Using the spin of an open shell in a 2-RDM bound: 7 electrons in 6 orbitals of the radical C#C[O] with its C2–O bond stretched to 1.40 Å

The radical C₂HO (SMILES C#C[O], with its heavy atoms numbered from the left), with its C2–O bond stretched from 1.18 to 1.40 Å. It lies along z. Bond lengths in Å: C1–C2 1.25. We keep 7 electrons in 6 atom-centred combinations of ROHF/6-31G orbitals of the doublet, and freeze the other 14. They are 1 = px(O), 2 = sp(C2→O), 3 = sp(O→C2), 4 = px(C1), 5 = px(C2), 6 = py(O).

H = Σ h_pq E_pq + ½ Σ (pq|rs)(E_pq E_rs − δ_qr E_ps), where E_pq = a_p†a_q + b_p†b_q, and a and b annihilate up and down electrons. Our bounds are for this finite model, defined by these rounded integrals, with h_pq = h_qp, (pq|rs) = (qp|rs) = (rs|pq) and all others zero. All energies are in millihartree.
h11 = −3704, h22 = −3226, h33 = −4215, h44 = −1869, h55 = −2693, h66 = −3580, h14 = −4, h15 = −86, h23 = −465, h45 = −119
(11|11) = 811, (11|22) = 427, (11|33) = 796, (11|44) = 190, (11|55) = 335, (11|66) = 683, (22|22) = 798, (22|33) = 538, (22|44) = 301, (22|55) = 628, (22|66) = 418, (33|33) = 1043, (33|44) = 208, (33|55) = 391, (33|66) = 746, (44|44) = 620, (44|55) = 345, (44|66) = 223, (55|55) = 650, (55|66) = 334, (66|66) = 712
(12|12) = 4, (13|13) = 72, (15|15) = 3, (16|16) = 37, (23|23) = 15, (24|24) = 3, (25|25) = 82, (26|26) = 3, (35|35) = 1, (36|36) = 65, (45|45) = 5, (46|46) = 3, (56|56) = 1
(11|14) = 8, (11|15) = −10, (11|23) = −18, (11|45) = −8, (22|14) = 1, (22|15) = 3, (22|23) = 31, (22|45) = −20, (33|14) = 8, (33|15) = −5, (33|23) = −8, (33|45) = −11, (44|14) = 6, (44|15) = −6, (44|23) = 1, (44|45) = −9, (55|15) = −5, (55|23) = 13, (55|45) = −10, (66|14) = 7, (66|15) = −9, (66|23) = −17, (66|45) = −7
(12|13) = 3, (12|24) = −1, (12|25) = 9, (12|35) = 2, (13|24) = −2, (13|25) = 17, (13|34) = 1, (13|35) = 3, (14|15) = −1, (14|23) = −1, (14|45) = −1, (15|23) = 4, (16|56) = −1, (23|45) = −1, (24|25) = −10, (24|35) = −1, (25|35) = 4, (26|36) = 1

How cheaply can we narrow the window on the energy E of the lowest doublet, and how much comes from its spin alone? The variational 2-RDM (two-electron reduced density matrix) lower bound, or bootstrap, is a semidefinite program. Its unknowns are the one- and two-body moments (expectation values), and it minimizes ⟨H⟩ under conditions that the true state meets. The moments that it finds, the minimizer, need not be those of any state. They can be taken real, and averaged over spin rotations and the changes of orbitals' signs that leave H unchanged. For an open shell, averaging over rotations makes the program smaller but the bound weaker. We start with the sum rules ⟨N⟩ = 7, ⟨E_pq N⟩ = 7⟨E_pq⟩ and ⟨S²⟩ = ¾, and with ⟨O†O⟩ ≥ 0 for every O that removes two electrons (the P condition), adds two (Q) or moves one (G). Our plan from the start is to take the state with Sz = S in place of the average over rotations. In the first step we compare that with some cheap conditions, and then we set a target for the gap. At each later step we try further conditions, going on to larger ones, up to a limit, if none gains much. We shortlist them by their results, and from that list keep the cheapest that meets the target, or else the cheapest that gains at least two thirds as much as the best.

For orbital 1, say, α1 = a1†a1, β1 = b1†b1, α1′ = 1 − α1, n1 = E11, q1 = n1 − 1, S1 is its spin, and s1 projects on single occupation. A configuration lists the number of electrons in each orbital. The upper bound comes from a trial state, here the lowest doublet eigenvector, at −14494.55. Its main configurations, with their weights rounded down, are 211111 35.2%, 202111 17.6%, 211201 11.7%, 220111 7.9%, 211021 5.6%, 202201 5.2%. Numbers are computed in floating point unless they are called proved. Proved bounds are rounded outwards. Unproved energies and gains can be off by 1 in their last digit, as we round them so that they add up. Working uses the printed numbers, an expectation value given without working uses the unrounded moments, and a 0 may be a small number rounded.

Step 1. P, Q and G give −14509.75, which leaves a gap of 15.20. We show a few of the moments, rounded, in units of 10⁻³. We mostly pick ones that differ a lot from the trial state's, or that a test below depends on.
moment | meaning | trial state | minimizer
q6 | excess electrons in py(O) | 0 | 484
s6 | py(O) singly occupied | 1000 | 511
q2q6 | excess electrons in sp(C2→O) times excess electrons in py(O) | 0 | −84
S1·S3 | spin correlation of px(O) and sp(O→C2) | 2 | 30
S2·S5 | spin correlation of sp(C2→O) and px(C2) | 16 | 31
S5·S6 | spin correlation of px(C2) and py(O) | −6 | 3
E51 | an electron from px(O) to px(C2) | 298 | 412
Against the trial state, the minimizer changes the terms of H that move no electrons by −23.8. Among the others, it saves most on moving an electron from px(O) to px(C2) (−29.6).

In this step we search separately for inequalities that involve the total spin, and reserve up to two numbered tests for them, even if other kinds of test promise more. To find the other numbered tests, we scan thousands of simple inequalities and equations at the minimizer, and pick a few that it breaks, favouring short ones with a large estimated gain.

(1) Let T = S2 + S3 + S6, the spin of sp(C2→O), sp(O→C2) and py(O), and R = S − T. They must couple to spin ½, so T·S = ½(S² + T² − R²) is 0 if T² = 0, and otherwise has these ranges: T² = ¾, −¼ to ¾; T² = 2, −½ to 1; T² = 15/4, −¾ to 5/4. So T² − T·S ≥ 0.
⟨T·R⟩ = ⟨S1·S2 + S2·S4 + S2·S5 + S1·S3 + S3·S4 + S3·S5 + S1·S6 + S4·S6 + S5·S6⟩ = −30 + (−19) + 31 + 30 + 24 + (−31) + 7 + 4 + 3 = 19
With T·S = T² + T·R, ⟨T² − T·S⟩ = ⟨−T·R⟩ = −19, which is impossible. The trial state gives 2.6.

(2) While py(O) holds one electron, the other orbitals have spin 0 or 1, to make ½ in all. Then S6·S = ½(S² + S6² − (S − S6)²) is ¾ or −¼. So S6·S ≤ ¾ s6.
⟨S6·S⟩ = ⟨¾ s6 + S1·S6 + S2·S6 + S3·S6 + S4·S6 + S5·S6⟩ = ¾(511) + 7 + (−36) + 33 + 4 + 3 ≈ 394
⟨¾ s6 − S6·S⟩ = ¾(511) − 394 = −10.75, which is impossible. The trial state gives 2.5. Mixing in 10.75/13.25 ≈ 81% of the trial state would repair it, so alone it can close at most that much of the gap.

(3) An odd number of electrons in sp(C2→O), sp(O→C2) and py(O) leaves a net spin. With Y = q2 + q3 + q6 and T = S2 + S3 + S6, Y + 2Tz is odd, so its square is at least 1, and averaging over rotations gives 3Y² + 4T² ≥ 3.
⟨Y²⟩ = ⟨3 − s2 − s3 − s6 + 2 q2q3 + 2 q2q6 + 2 q3q6⟩ = 3000 − 577 − 577 − 511 + 2(−421) + 2(−84) + 2(64) = 453
⟨T²⟩ = ⟨¾ s2 + ¾ s3 + ¾ s6 + 2 S2·S3 + 2 S2·S6 + 2 S3·S6⟩ = ¾(577) + ¾(577) + ¾(511) + 2(−431) + 2(−36) + 2(33) ≈ 381
⟨3Y² + 4T² − 3⟩ = 3(453) + 4(381) − 3000 = −117, which is impossible. The trial state gives 15.1.

Erdahl's T1 condition is ⟨O†O + OO†⟩ ≥ 0 for any sum O of products of three annihilators. The three-body terms cancel. T2 is like T1, but for products of a creator followed by two annihilators. Braces limit O to some orbitals. Three sets in braces give the orbitals for each of O's three factors. Doublet or quartet limits O to that spin. We can ask that a few orbitals have a positive reduced density matrix, with only the electron numbers and spins that the other orbitals can complete. Its higher moments are new unknowns, shared with any other condition on those orbitals.
A condition's cost is its number of Lagrange multipliers: one for an equation or inequality, and r(r + 1)/2 for each spin block with r rows, which makes 2034 for P, Q and G. Its least eigenvalue is that of its matrix at the current minimizer, in the moments' units, with a row for each distinct product of operators. Its gain is the rise in the bound when we add it and solve again. A density matrix has a row for each allowed state. Higher moments are chosen to make the least eigenvalue as large as possible, even where kept conditions share them.
Instead of averaging over rotations, we can take the member |ψ⟩ of the multiplet with Sz = S. Its up and down moments are then separate unknowns, the sum rules say that N↑ − 4, N↓ − 3 and S₊ = Σ a_p†b_p annihilate it, and each block has one change in Sz instead of one spin.
To search for good orbitals for a type of condition, we estimate the gains of many choices, solve with up to three of the most promising, and list the best. Other candidates may just take the orbitals of a numbered test. In all we solve with 13 conditions, and list 10.
condition | cost | least eigenvalue | gain
(2) alone | 1 | – | 0.11
(1) alone | 1 | – | 0.51
(2) for every choice of orbitals | 6 | – | 0.11
(1) for every choice of orbitals | 10 | – | 0.51
(3) for every choice of orbitals | 20 | – | 0.98
density matrix of {2,3,6} | 104 | −0.48 | 1.78
quartet T1 | 210 | −10 | 2.05
T1 on {1,4,5,6} | 220 | −12 | 2.50
T2 on {2,3,4,5}†{1,4,5}{1,4,5} | 744 | −15 | 4.03
P, Q and G for Sz = S | 5772 | – | 7.54
Taking Sz = S gains most in this table, but we put a low cap on the others' cost. Adding all of T1 instead would gain 8.12 at a cost of 2695. As planned, we take Sz = S from now on, and the gap falls to 7.66. We set a target of 1.5.

Step 2. The unit is now 10⁻⁴.
moment | meaning | trial state | minimizer
s6 | py(O) singly occupied | 10000 | 6442
α1 − β1 | spin density of px(O) | 72 | 2710
α6 − β6 | spin density of py(O) | 9966 | 6403
S1·S5 | spin correlation of px(O) and px(C2) | −289 | −1042
E51 | an electron from px(O) to px(C2) | 2981 | 3736

(4) X = β4 + β5 − β1′ takes integer values, so X(X − 1) ≥ 0.
⟨½X(X − 1)⟩ = ⟨β1′ − β1′β4 − β1′β5 + β4β5⟩ = 3314 − 1296 − 2429 + 356 = −55, which is impossible. The trial state gives 4.5.

(5) In a doublet, the spins of sp(C2→O) and sp(O→C2) are correlated equally along every axis, since 3 S2z S3z − S2·S3 has spin 2, which can't couple ½ to ½.
⟨3 S2z S3z − S2·S3⟩ = ⟨½ α2α3 − ½ β2α3 − ½ α2β3 + a2†b3†b2a3 + ½ β2β3⟩ = ½(38) − ½(3108) − ½(2639) + 2843 + ½(2) = −10.5, which is impossible.

Spin-resolved P, Q and G count only the part of O|ψ⟩ whose spin equals its Sz = M ≥ 0. With O′ = [S₊, O] and O″ = [S₊, O′], its squared norm is ⟨O†O⟩ − ⟨O′†O′⟩/(2M + 2) + ⟨O″†O″⟩/(2(2M + 2)(2M + 3)). The quadrupole sum rules say that all two-body operators of spin 2 have zero expectation in a doublet.
We solve with 12 conditions, and list 9.
condition | cost | least eigenvalue | gain
(4) for every choice of orbitals | 20 | – | 0.17
quadrupole sum rules | 120 | – | 0.99
density matrix of {2,3,5} | 218 | – | 1.49
T2 on {1,4,5}†{2,3}{2,3} | 252 | −70 | 1.07
density matrices of {1,2,3} and {2,3,5} | 436 | – | 2.16
spin-resolved Q | 786 | −20 | 0.11
spin-resolved P | 786 | −19 | 0.09
T1 on {2,4}{2,5}{1,2,3,4} | 812 | −60 | 1.85
spin-resolved G | 3294 | −52 | 0.98
We keep the density matrix of {2,3,5}, and the gap falls to 6.17.

Step 3.
moment | meaning | trial state | minimizer
q6 | excess electrons in py(O) | 0 | 3638
s6 | py(O) singly occupied | 10000 | 6346
α1 − β1 | spin density of px(O) | 72 | 2756
α6 − β6 | spin density of py(O) | 9966 | 6311
E51 | an electron from px(O) to px(C2) | 2981 | 3773

(6) In a doublet, the spins of px(O) and px(C2) are correlated equally along every axis, since 3 S1z S5z − S1·S5 has spin 2, which can't couple ½ to ½.
⟨3 S1z S5z − S1·S5⟩ = ⟨−½ α1′α5 + ½ β1′α5 + ½ α1′β5 + a1†b5†b1a5 − ½ β1′β5⟩ = −½(613) + ½(1320) + ½(253) + 680 − ½(2461) = −70.5, which is impossible.

(7) X = q2 + q3 + q6, the electrons in sp(C2→O), sp(O→C2) and py(O) less 3, takes integer values, so X² ≥ X.
⟨X⟩ = ⟨q2 + q3 + q6⟩ = −1661 + 1687 + 3638 = 3664
⟨X²⟩ = ⟨9 − 5 α2 − 5 β2 − 5 α3 − 5 β3 − 5 α6 − 5 β6 + 2 α2β2 + 2 α2α3 + 2 β2α3 + 2 α2β3 + 2 β2β3 + 2 α2α6 + 2 β2α6 + 2 α2β6 + 2 β2β6 + 2 α3β3 + 2 α3α6 + 2 β3α6 + 2 α3β6 + 2 β3β6 + 2 α6β6⟩ = 90000 − 5(3925) − 5(4414) − 5(6107) − 5(5580) − 5(9975) − 5(3663) + 2(1307) + 2(36) + 2(3117) + 2(2610) + 2(6) + 2(3903) + 2(4404) + 2(1486) + 2(1580) + 2(2983) + 2(6086) + 2(5570) + 2(2172) + 2(2010) + 2(3646) = 3512
⟨½X(X − 1)⟩ = ½(3512) − ½(3664) = −76, which is impossible. The trial state gives 6.2.

A triangle inequality says that the probabilities of an occupation pattern on three spin orbitals and of its opposite have a nonnegative sum.
We solve with 13 conditions, and list 11.
condition | cost | least eigenvalue | gain
(7) alone | 1 | – | 0.14
(7) for every choice of orbitals | 20 | – | 0.14
quadrupole sum rules | 120 | – | 1.05
T1 on {1,4}{1,4}{1,5,6} | 162 | −68 | 0.78
density matrix of {1,4,5} | 218 | – | 1.80
T2 on {1,4,5}†{2,3}{2,3} | 252 | −65 | 0.55
density matrices of {1,2,3} and {1,4,5} | 436 | – | 2.37
spin-resolved Q | 786 | −29 | 0.14
spin-resolved P | 786 | −12 | 0.07
all triangle inequalities | 880 | −61 | 0.22
spin-resolved G | 3294 | −54 | 0.91
We keep the density matrix of {1,4,5}, and the gap falls to 4.37.

Step 4.
moment | meaning | trial state | minimizer
s6 | py(O) singly occupied | 10000 | 5239
α1 − β1 | spin density of px(O) | 72 | 3553
α6 − β6 | spin density of py(O) | 9966 | 5211
S1·S2 | spin correlation of px(O) and sp(C2→O) | −21 | −237
E51 | an electron from px(O) to px(C2) | 2981 | 3863
Against the trial state, the minimizer changes the terms of H that move no electrons by −11.7. Among the others, it saves most on moving an electron from px(O) to px(C2) (−23.0).

(8) In a doublet, the spins of sp(O→C2) and py(O) are correlated equally along every axis, since S3·S6 − 3 S3z S6z has spin 2, which can't couple ½ to ½.
⟨S3·S6 − 3 S3z S6z⟩ = ⟨−½ α3α6 + ½ β3α6 + ½ α3β6 − a3†b6†b3a6 − ½ β3β6⟩ = −½(6063) + ½(5546) + ½(2800) − (−128) − ½(2681) = −71, which is impossible.

(9) This tests the spins and occupations of px(O), sp(C2→O) and sp(O→C2) with the T2 operators u = a2†b2b3, v = a1†b1b3 and w = a6†b3b6, writing (u,v) for ⟨u†v + vu†⟩.
(u,u) = ⟨α2′β2β3 + α2β2′β3′⟩ = ⟨α2 − α2β2 − α2β3 + β2β3⟩ = 3939 − 1322 − 2611 + 7 = 13
(v,v) = ⟨α1′β1β3 + α1β1′β3′⟩ = ⟨β1′ − α1′β1′ + α1′β3 − β1′β3⟩ = 4209 − 164 + 477 − 2460 = 2062
(w,w) = ⟨β3α6′β6 + β3′α6β6′⟩ = ⟨α6 − β3α6 + β3β6 − α6β6⟩ = 9974 − 5546 + 2681 − 4749 = 2360
(u,v) = ⟨−a1†b2†b1a2⟩ = −177
(u,w) = ⟨a2†b6†b2a6⟩ = 146
(v,w) = ⟨a1†b6†b1a6⟩ = −30
For O = 15u + v − w, (O,O) = 225(13) + 2062 + 2360 + 30(−177) − 30(146) − 2(−30) = −2283, which is impossible. The trial state gives 2937. So alone it can close at most 2283/5220 ≈ 44% of the gap.

T2′ extends T2 by letting each of its two squares add its own single annihilators, on any of the same orbitals, to O.
We solve with 21 conditions, and list 12. From a long list like this one we also drop some at random, but never the best of all.
condition | cost | least eigenvalue | gain
(9) alone | 1 | – | 0.13
quadrupole sum rules | 120 | – | 0.65
density matrices of {1,2,3} and {1,4,5} | 436 | – | 0.57
T1 on {2,5}{2,3,4}{3,4,5} | 526 | −34 | 0.16
spin-resolved P | 786 | −30 | 0.05
spin-resolved Q | 786 | −38 | 0.11
density matrices of {1,2,3}, {1,4,6}, {2,3,4} and {2,3,6} | 872 | – | 0.79
T2 on {1,2,3,5}†{1,3}{2,3} | 1796 | −39 | 0.51
T1 on {1,2,3,5,6} | 2660 | −26 | 0.92
T1 on {1,2,3,4,5} | 2660 | −66 | 1.79
T2′ on {1,2,3,5}†{2,3}{1,2,3} | 2912 | −48 | 0.65
spin-resolved G | 3294 | −42 | 0.71
We keep T1 on {1,2,3,4,5}, and the gap falls to 2.58.

Step 5.
moment | meaning | trial state | minimizer
s6 | py(O) singly occupied | 10000 | 5964
α1 − β1 | spin density of px(O) | 72 | 3078
α6 − β6 | spin density of py(O) | 9966 | 5934
E51 | an electron from px(O) to px(C2) | 2981 | 3718
E32q6 | an electron from sp(C2→O) to sp(O→C2), times excess electrons in py(O) | 0 | 3828

(10) This tests the amplitude for moving an electron from sp(C2→O) to sp(O→C2) with the T2 operators u = a2†b2b3, v = a3†b2b3, w = a1†b1b2 and x = a6†b2b6.
(u,u) = ⟨α2′β2β3 + α2β2′β3′⟩ = ⟨α2 − α2β2 − α2β3 + β2β3⟩ = 11
(v,v) = ⟨β2α3′β3 + β2′α3β3′⟩ = ⟨α3 − β2α3 + β2β3 − α3β3⟩ = 11
(w,w) = ⟨α1′β1β2 + α1β1′β2′⟩ = ⟨β1′ − α1′β1′ + α1′β2 − β1′β2⟩ = 2184
(x,x) = ⟨β2α6′β6 + β2′α6β6′⟩ = ⟨α6 − β2α6 + β2β6 − α6β6⟩ = 3312
(u,v) = ⟨a3†a2 − a3†a2β2 − a3†a2β3⟩ = 0
(u,w) = ⟨a1†b3†b1a2⟩ = 82
(u,x) = ⟨−a6†b3†b6a2⟩ = −150
(v,w) = ⟨a1†b3†b1a3⟩ = −102
(v,x) = ⟨−a3†b6†b3a6⟩ = 137
(w,x) = ⟨a1†b6†b1a6⟩ = −34
For O = 12u − 12v − w + x, (O,O) = 144(11) + 144(11) + 2184 + 3312 − 288(0) − 24(82) + 24(−150) + 24(−102) − 24(137) − 2(−34) = −2572, which is impossible. The trial state gives 2233. So alone it can close at most 2572/4805 ≈ 54% of the gap.

We solve with 17 conditions, and list 12.
condition | cost | least eigenvalue | gain
(10) alone | 1 | – | 0.09
quadrupole sum rules | 120 | – | 0.47
spin-resolved P | 786 | −1.6 | 0.01
spin-resolved Q | 786 | −6.0 | 0.06
all triangle inequalities | 880 | 1.5 | 0.00
T2 on {1,2,3,6}†{2}{1,3,6} | 1488 | −8.6 | 0.09
T1 on {1,2,3,5,6} | 2660 | −16 | 0.40
spin-resolved G | 3294 | −24 | 0.26
all of T1 | 8610 | −17 | 0.52
T2′ on {1,2,4,5} | 9912 | −17 | 0.57
T2 on {1,2,3,4,5,6}†{2,3}{1,2,3,6} | 11436 | −12 | 0.20
T2 on {1,2,4,5,6}†{2,3}{1,2,3,4,5,6} | 23240 | −21 | 0.88
We keep T2 on {1,2,4,5,6}†{2,3}{1,2,3,4,5,6}, and the gap falls to 1.70.

Step 6.
moment | meaning | trial state | minimizer
q6 | excess electrons in py(O) | 0 | 3338
s6 | py(O) singly occupied | 10000 | 6651
α1 − β1 | spin density of px(O) | 72 | 2581
α6 − β6 | spin density of py(O) | 9966 | 6629
E51 | an electron from px(O) to px(C2) | 2981 | 3581

(11) In a doublet, the spins of px(O) and px(C1) are correlated equally along every axis, since S1·S4 − 3 S1z S4z has spin 2, which can't couple ½ to ½.
⟨S1·S4 − 3 S1z S4z⟩ = ⟨½ α1′α4 − ½ β1′α4 − ½ α1′β4 − a1†b4†b1a4 + ½ β1′β4⟩ = ½(550) − ½(1979) − ½(146) − (−122) + ½(1294) = −18.5, which is impossible.

We solve with 8 conditions, and list 7.
condition | cost | least eigenvalue | gain
quadrupole sum rules | 120 | – | 0.10
density matrix of {1,2,3} | 218 | – | 0.02
spin-resolved Q | 786 | −1.5 | 0.02
spin-resolved P | 786 | −0.10 | 0.00
density matrices of {1,2,3}, {1,2,4}, {1,2,5} and {2,3,6} | 872 | – | 0.03
spin-resolved G | 3294 | −1.9 | 0.04
T2 on {1,2,3,4,5}†{2,3,4,5}{1,2,3,4,5} | 31620 | −7.2 | 0.40
We keep T2 on {1,2,3,4,5}†{2,3,4,5}{1,2,3,4,5}, and the gap falls to 1.30.

That meets the target. All three spin-resolved conditions and the quadrupole sum rules, in place of our additions, would leave 5.98. Leaving out each addition in turn would lose 0.09, 0.04, 0.05, 0.32 and 0.40. So T1 on {1,2,3,4,5}, the costliest that the target can spare, could now be dropped, which would save 2660 and leave a gap of 1.35. For comparison, P, Q and G for Sz = S would leave 2.71 with all of T1 at a cost of 8610, or 0.17 with all of T2′ at a cost of 109632.

For the conditions that we kept, the Lagrange multipliers write H as a constant plus terms with nonnegative expectation values (a sum-of-squares certificate, too long to print). Rounding them and the trial state, checking in exact arithmetic and rounding the result outwards proves −14495.86 ≤ E ≤ −14494.55.
Evaluating the certificate in the trial state shows where the remaining gap is, rounded so as to add up: 0.05 in P, 0.14 in Q, 0.32 in G, 0.03 in the density matrix of {2,3,5}, 0.06 in the density matrix of {1,4,5}, 0.10 in T1 on {1,2,3,4,5}, 0.19 in T2 on {1,2,4,5,6}†{2,3}{1,2,3,4,5,6} and 0.41 in T2 on {1,2,3,4,5}†{2,3,4,5}{1,2,3,4,5}.